Exactly solvable pieces for the spin-1 Heisenberg model on a 2/7-depleted triangular lattice, J = (1, 1/3, 3/4, 1/3)

Spins 1 sit on an infinite triangular lattice with 2/7 of its sites removed. Its 2D cell has five sites (A1, A2, B1, B2, C), and A2(−1,0) is A2 shifted by (−1,0) cells. Each cell's ten bonds form four symmetry classes:
class 1, J₁ = 1: A1–A2, A1–A2(−1,0) (making chains)
class 2, J₂ = 1/3: A1–B1, A1–B1(−1,0), A2–B2, A2–B2(1,0) (making chains)
class 3, J₃ = 3/4: A1–B2, A2–B1 (making dimers)
class 4, J₄ = 1/3: B1–C, B2–C(0,−1) (making three-site paths)
H = Σ J Sᵢ·Sⱼ counts each bond once, with ħ = 1. Bound the ground-state energy per site, e.

Decimal bounds are rounded outwards (lower ones down, upper ones up). Gaps and percentages come from the printed numbers.

Let cₖ be the mean of ⟨S·S⟩ over class k. The classes have 2/5, 4/5, 2/5 and 2/5 bonds per site, so e = (2/5)c₁ + (4/15)c₂ + (3/10)c₃ + (2/15)c₄. An operator inequality on a small piece, averaged over its symmetry copies, constrains c₁, c₂, c₃ and c₄ in any state. Minimizing e under such constraints gives a lower bound. A piece's sites are numbered as listed, and a sum of spins shares its letter with its quantum number.

Single bonds allow −2 ≤ c₁, c₂, c₃, c₄ ≤ 1, so e ≥ −11/5, with the optimum c = (−2, −2, −2, −2).

Stars.
(a) On the two-arm star {C, B1, B2(0,1)}, K = S₂+S₃ and T = S₁+K give S₁·K = (1/2)T(T+1) − (1/2)K(K+1) − 1, with minimum −3 at (K, T) = (2, 1) (next −2 at (1, 0), then −1 at (1, 1) and (2, 2)). Its two bonds of class 4 give 2c₄ ≥ −3, which the last optimum's −4 violates.
(b) On the three-arm star {A1, A2, B2, A2(−1,0)}, K = S₂+S₃+S₄ and T = S₁+K give S₁·K = (1/2)T(T+1) − (1/2)K(K+1) − 1, with minimum −4 at (K, T) = (3, 2) (next −3 at (2, 1), then −2 at (1, 0)). Its bonds 1–2, 1–4 (class 1) and 1–3 (class 3) give 2c₁ + c₃ ≥ −4, which the last optimum's −6 violates.
(c) The three-arm star {B1, A1, A2, C} has the levels of (b). Its bonds 1–2 (class 2), 1–3 (class 3) and 1–4 (class 4) give c₂ + c₃ + c₄ ≥ −4, which the last optimum's −6 violates.
(d) On the four-arm star {A1, A2, B1, B2, A2(−1,0)}, K = S₂+S₃+S₄+S₅ and T = S₁+K give S₁·K = (1/2)T(T+1) − (1/2)K(K+1) − 1, with minimum −5 at (K, T) = (4, 3) (next −4 at (3, 2), then −3 at (2, 1)). Its bonds 1–2, 1–5 (class 1), 1–3 (class 2) and 1–4 (class 3) give 2c₁ + c₂ + c₃ ≥ −5, which the last optimum's −8 violates.
By (a), (b), (c) and (d), e = (1/60)(2c₄) + (1/30)(2c₁ + c₃) + (1/10)(c₂ + c₃ + c₄) + (1/6)(2c₁ + c₂ + c₃) ≥ −1/20 − 2/15 − 2/5 − 5/6 = −17/12, now at c = (−5/4, −1, −3/2, −3/2).

Simplices.
(e) On the triangle {A1, A2, B2}, T = S₁+S₂+S₃ gives S₁·S₂ + S₁·S₃ + S₂·S₃ = (1/2)T(T+1) − 3, with minimum −3 at T = 0 (next −2 at 1, then 0 at 2). Its bonds 1–2 (class 1), 2–3 (class 2) and 1–3 (class 3) give c₁ + c₂ + c₃ ≥ −3, which the last optimum's −15/4 violates.
The new optimum also rests on a piece of an earlier kind.
(f) The two-arm star {A1, A2, A2(−1,0)} has the levels of (a). Its two bonds of class 1 give 2c₁ ≥ −3, which the last optimum's −5/2 satisfies.
By (f), (a), (b) and (e), e = (1/30)(2c₁) + (1/15)(2c₄) + (1/30)(2c₁ + c₃) + (4/15)(c₁ + c₂ + c₃) ≥ −1/10 − 1/5 − 2/15 − 4/5 = −37/30, now at c = (−3/2, −1/2, −1, −3/2).

Complete multipartite pieces gain nothing, as c = (−3/2, −1/2, −1, −3/2) still satisfies both inequalities kept for these pieces: 2c₂ + 2c₃ ≥ −6, from equal weights on the square {A1, A2, B1, B2} (opposite corners first); and 2c₁ + 2c₂ ≥ −6, from equal weights on the square {A1, B2, A2, A2(−1,0)} (opposite corners first).

Pieces with weighted inner bonds.
(g) On the braced square {A1, B2, A2, A2(−1,0)}, K = S₃+S₄, L = S₂+K and T = S₁+L give 3S₁·L + S₂·K = (3/2)T(T+1) − L(L+1) − (1/2)K(K+1) − 4, with minimum −10 at (K, L, T) = (2, 2, 1) and (2, 3, 2) (next −9 at (2, 1, 0)). Its bonds 1–3, 1–4 (class 1), 2–3, 2–4 (class 2) and 1–2 (class 3), counted with their weights, give 6c₁ + 2c₂ + 3c₃ ≥ −10, which the last optimum's −13 violates.
(h) On the bow tie {A1, A2, B1, B2, A2(−1,0)}, K = S₂+S₃, L = S₄+S₅, M = K+L and T = S₁+M give 2S₁·M + S₄·S₅ + S₂·S₃ = T(T+1) − M(M+1) + (1/2)L(L+1) + (1/2)K(K+1) − 6, with minimum −8 at (K, L, M, T) = (1, 1, 2, 1), (1, 2, 3, 2) and (2, 2, 4, 3) (next −7 at (0, 1, 1, 0) and (0, 2, 2, 1)), up to swapping like groups of sites. Its bonds 1–2, 1–5 (class 1), 1–3, 4–5 (class 2) and 1–4, 2–3 (class 3), counted with their weights, give 4c₁ + 3c₂ + 3c₃ ≥ −8, which the last optimum's −21/2 violates.
(i) On the bow tie {A1, B2, A2(−1,0), A2, B1}, K = S₂+S₃, L = S₄+S₅, M = K+L and T = S₁+M give 2S₁·M + 2S₄·S₅ + S₂·S₃ = T(T+1) − M(M+1) + L(L+1) + (1/2)K(K+1) − 8, with minimum −9 at (K, L, M, T) = (1, 0, 1, 0), (1, 1, 2, 1), (2, 0, 2, 1) and (2, 1, 3, 2) (next −8 at (0, 1, 1, 0)). Its bonds 1–3, 1–4 (class 1), 1–5, 2–3 (class 2) and 1–2, 4–5 (class 3), counted with their weights, give 4c₁ + 3c₂ + 4c₃ ≥ −9, which the last optimum's −23/2 violates.
By (a), (g), (h) and (i), e = (1/15)(2c₄) + (1/75)(6c₁ + 2c₂ + 3c₃) + (3/50)(4c₁ + 3c₂ + 3c₃) + (1/50)(4c₁ + 3c₂ + 4c₃) ≥ −1/5 − 2/15 − 12/25 − 9/50 = −149/150, now at c = (−11/10, −1/5, −1, −3/2).

Trial states give upper bounds.
Point the spins in a plane, with A1 at 0°, A2 at 135°, B1 at 255°, B2 at 240°, C at 75°, and turn them by 0° and 15° per cell along the two axes. Then c₁ = cos 135°, c₂ = cos 105°, c₃ = cos 120° and c₄ = cos 180°, so e ≤ −0.6351.
Put A2, B2 and C down and A1 and B1 up, reversing with each step along the second axis. Then 2 of 2, 0 of 4, 2 of 2 and 2 of 2 bonds are antiparallel, so c = (−1, 1, −1, −1) and e ≤ −17/30 < −0.5666.
On each antiparallel bond, with i up and j down, now apply exp(−2iθ SˣᵢSʸⱼ), and write s = sin θ, u = cos θ. These gates commute, and a partner of spin S shortens a site's mean spin by u^(2S). Summing 2S over a site's partners gives m = 6 (A1, A2) and 4 (B1, B2, C). With g = uᵐ⁻¹, a gated bond's ⟨S·S⟩ is multiplied by gᵢgⱼ + s(gᵢ + gⱼ), and any other's by u^(2S) for each partner that its ends don't share:
  c₁ = −u¹⁰ − 2su⁵
  c₂ = u⁶
  c₃ = −u⁸ − su³ − su⁵
  c₄ = −u⁶ − 2su³
At s = 0.24, c ≈ (−1.1572, 0.8370, −1.2152, −1.2761) and e ≤ −0.7743.
Or isolate the bond {A1, A2}, the bonds {B1, C} and {B2, C(0,−1)} and the bonds {A1(0,1), B2(0,1)} and {A2(0,1), B1(0,1)}, repeated by (2,0) and (1,−1). Rotation-averaged ground states make all other bonds vanish. So e ≤ (−2 − 2 × 2/3 − 2 × 3/2)/10 = −19/30 < −0.6333.

Each row keeps the pieces above it, except in the last column. Gaps run from the exact fractions above to the −0.7743 of the gated state, relative to its magnitude.
pieces added | inequalities kept for these pieces (the strongest for each left side) | e ≥ | gap | e ≥ from these and single bonds
single bonds | 8 | −2.2000 | 184% | −2.2000
stars | 19 | −1.4167 | 83% | −1.4167
simplices | 1 | −1.2334 | 59% | −1.4000
complete multipartite pieces | 2 | −1.2334 | 59% | −1.9334
pieces with weighted inner bonds | 86 | −0.9934 | 28% | −1.0200
The last column also rests on:
  c₁ + c₂ + c₃ + c₄ ≥ −4, from weights 1 (1–2, 1–3, 1–4, 3–4) on the tailed triangle {B1, C, A1, A2}
  for simplices, e = (2/15)c₁ + (1/30)c₃ + (2/15)c₄ + (4/15)(c₁ + c₂ + c₃) ≥ −4/15 − 1/15 − 4/15 − 4/5 = −7/5
  for complete multipartite pieces, e = (2/5)c₁ + (1/30)c₃ + (2/15)c₄ + (2/15)(2c₂ + 2c₃) ≥ −4/5 − 1/15 − 4/15 − 4/5 = −29/15
  for pieces with weighted inner bonds, e = (2/15)(c₁ + c₂ + c₃ + c₄) + (2/75)(6c₁ + 2c₂ + 3c₃) + (1/50)(4c₁ + 3c₂ + 3c₃) + (1/150)(4c₁ + 3c₂ + 4c₃) ≥ −8/15 − 4/15 − 4/25 − 3/50 = −51/50
Of the inequalities kept in all rows together, 96 aren't printed above, as no bound in the table needs them.

So −0.9934 ≤ e ≤ −0.7743. The gated state leaves slack 0.4478 in (a), 1.0852 in (g), 2.2366 in (h) and 2.0214 in (i). Multiplied by 1/15, 1/75, 3/50 and 1/50, that is 14%, 7%, 61% and 18% of the gap of 0.2191. With e ≤ −0.7743, single bonds and the lettered inequalities force −1.500 ≤ c₁ ≤ 0.646; −1.500 ≤ c₄ ≤ 0.143.

Varying J₃ alone also uses:
  c₃ + c₄ ≥ −3, from equal weights on the two-arm star {B1, A2, C}
  4c₁ + 4c₂ + 2c₃ ≥ −8, from weights 2 (1–2, 1–3, 1–4, 1–5) and 1 (2–3, 4–5) on the bow tie {A1, A2, B1, A2(−1,0), B1(−1,0)}
The bound is then a broken line:
J₃ | optimal c | e ≥
0 to 1/3 | (−3/2, −1, 1, −3/2) | −16/15 + (2/5)J₃
1/3 to 1/2 | (−3/2, −1/2, 0, −3/2) | −14/15
1/2 to 7/10 | (−5/4, −1/2, −1/2, −3/2) | −5/6 − (1/5)J₃
7/10 to 9/10 | (−11/10, −1/5, −1, −3/2) | −52/75 − (2/5)J₃
9/10 to 37/30 | (−21/20, 2/5, −3/2, −3/2) | −77/150 − (3/5)J₃
37/30 to 2 | (−1, 1, −2, −1) | −4/15 − (4/5)J₃